Lowest energy at 10 flux quanta per cell in a rectangular lattice with plane group p2gg

A spinless charge in the infinite plane has H = (−i∇ − A)² + V, with

V = 2.5 C₁ + C₂
C₁ = sin 2x sin y
C₂ = cos 3x cos y

The coordinates are the phases bᵢ·r of the cell's reciprocal basis, so ∇² = ∂x² + 2∂y², with energies in units of ħ²b₁²/2m. Reciprocal vectors G = (h, j) have integer entries, and |G|² = h² + 2j². Lengths are in units of 1/b₁. The field B = curl A is uniform, and B times the cell's area is 2π × 10. Bound the bottom E₀ of the spectrum.

Bounds are rounded outwards (lower ones down, upper ones up) unless marked ≈, and the factors exp(−X/2) and √(1 − exp(−X)) below are rounded up. Percentages come from the printed numbers.

The cell's area is 4π²/√2, so B ≈ 2.2507908, and without V the Landau levels are (2n + 1)B. Term by term V ≥ −(2.5×1 + 1×1) = −3.5, and subdividing the cell proves V ≥ v = −2.62. Hence E₀ ≥ B + v ≥ −0.370. By the diamagnetic inequality, E₀ is also at least its value with no field, which plane waves put above −0.278. To mix the two, let K = (−i∇ − A)² ≥ B and write H = 0.7K + (0.3K + V). The bracket is at least the bottom of −0.3∇² + V, which plane waves put above −0.798. So E₀ ≥ 0.7B − 0.798 ≥ 0.777, better than either.

Let P project on the lowest Landau level. It turns a wave exp(iG·r) into exp(−X/2) times a unitary, with X = |G|²/2B. These are the waves of V and V²:

wave | G² | sum of coefficients' sizes ≤ | X | exp(−X/2) ≤
C₁ | 6 | 1 | 1.333 | 0.514
C₂ | 11 | 1 | 2.444 | 0.295
C₃ = cos 2y | 8 | 1 | 1.777 | 0.412
C₄ = sin x sin 2y | 9 | 1 | 1.999 | 0.369
C₅ = cos 4x | 16 | 1 | 3.55 | 0.170
C₆ = cos 4x cos 2y | 24 | 1 | 5.33 | 0.070
C₇ = sin 5x sin 2y | 33 | 1 | 7.33 | 0.026
C₈ = cos 6x | 36 | 1 | 8.00 | 0.019
C₉ = cos 6x cos 2y | 44 | 1 | 9.77 | 0.008

So ‖PVP‖ ≤ 2.5×0.514 + 1×0.295 = 1.58. Each wave leaks out of the level with amplitude √(1 − exp(−X)), so the squared coupling to higher levels is at most (2.5×0.859 + 1×0.956)² ≤ 9.64. It's also at most ‖PV²P‖, and
V² = 1.8125 − 1.3125 C₃ − 1.25 C₄ − 1.5625 C₅ + 1.5625 C₆ + 1.25 C₇ + 0.25 C₈ + 0.25 C₉
makes that at most 1.8125 + 1.3125×0.412 + 1.25×0.369 + 1.5625×0.17 + 1.5625×0.07 + 1.25×0.026 + 0.25×0.019 + 0.25×0.008 ≤ 3.23. The two blocks of H are at least B − 1.58 ≥ 0.6707 and 3B + v ≥ 4.1323. The 2×2 matrix with that diagonal and squared coupling 3.23 gives E₀ ≥ −0.094, which is no improvement. From above, the level's Gaussian state damps each wave by exp(−X). Centred at (1/6, 3/2)π, where C₁ ≈ −0.866 and C₂ ≈ 0, it gives E₀ ≤ 1.680.

The unitaries for (1, 0) and (0, 1) commute up to exp(±2πi × 1/10), so they reduce to 10×10 clock and shift matrices, times phases exp(iθ₁) and exp(iθ₂). Now let P keep N levels. At each θ, Ritz's method gives an upper bound. Any E < (2N + 1)B + v is a lower one if no eigenvalue falls below it on subtracting [PV²P − (PVP)²]/[(2N + 1)B + v − E] (Schur). The best state's energy is stationary in θ, so a grid of half-spacing δ misses it by at most ½Σ|V(G)|(|h| + |j|)²δ² ≈ 19.3δ², an allowance that the lower bounds include.

N | (2N + 1)B + v | E₀ ≥ | E₀ ≤ | width/(B − E₀) | allowance for θ | time
1 | 4.13 | 0.987 | 1.377 | 38% | 0.0059 | 0.2 s
2 | 8.63 | 1.193 | 1.324 | 13% | 0.00065 | 1.2 s
4 | 17.64 | 1.233 | 1.246 | 1.3% | 7.2×10⁻⁵ | 3.3 s
8 | 35.64 | 1.23623 | 1.23641 | 0.018% | 7.2×10⁻⁵ | 10 s
14 | 62.65 | 1.236245 | 1.236319 | 0.0073% | 7.2×10⁻⁵ | 25 s

So 1.236245 ≤ E₀ ≤ 1.236319, and the lattice lowers the energy by between 1.014471 and 1.014546. The lowest level's upper bound alone finds 86% of the proved 1.014471. At other fields:

flux quanta | B | E₀ | B − E₀
0 | 0 | [−0.278, −0.277] | [0.277, 0.278]
5 | 1.1254 | [0.433, 0.436] | [0.689, 0.693]
10 | 2.2507908 | [1.236245, 1.236319] | [1.014471, 1.014546]
20 | 4.5016 | [3.048, 3.050] | [1.451, 1.454]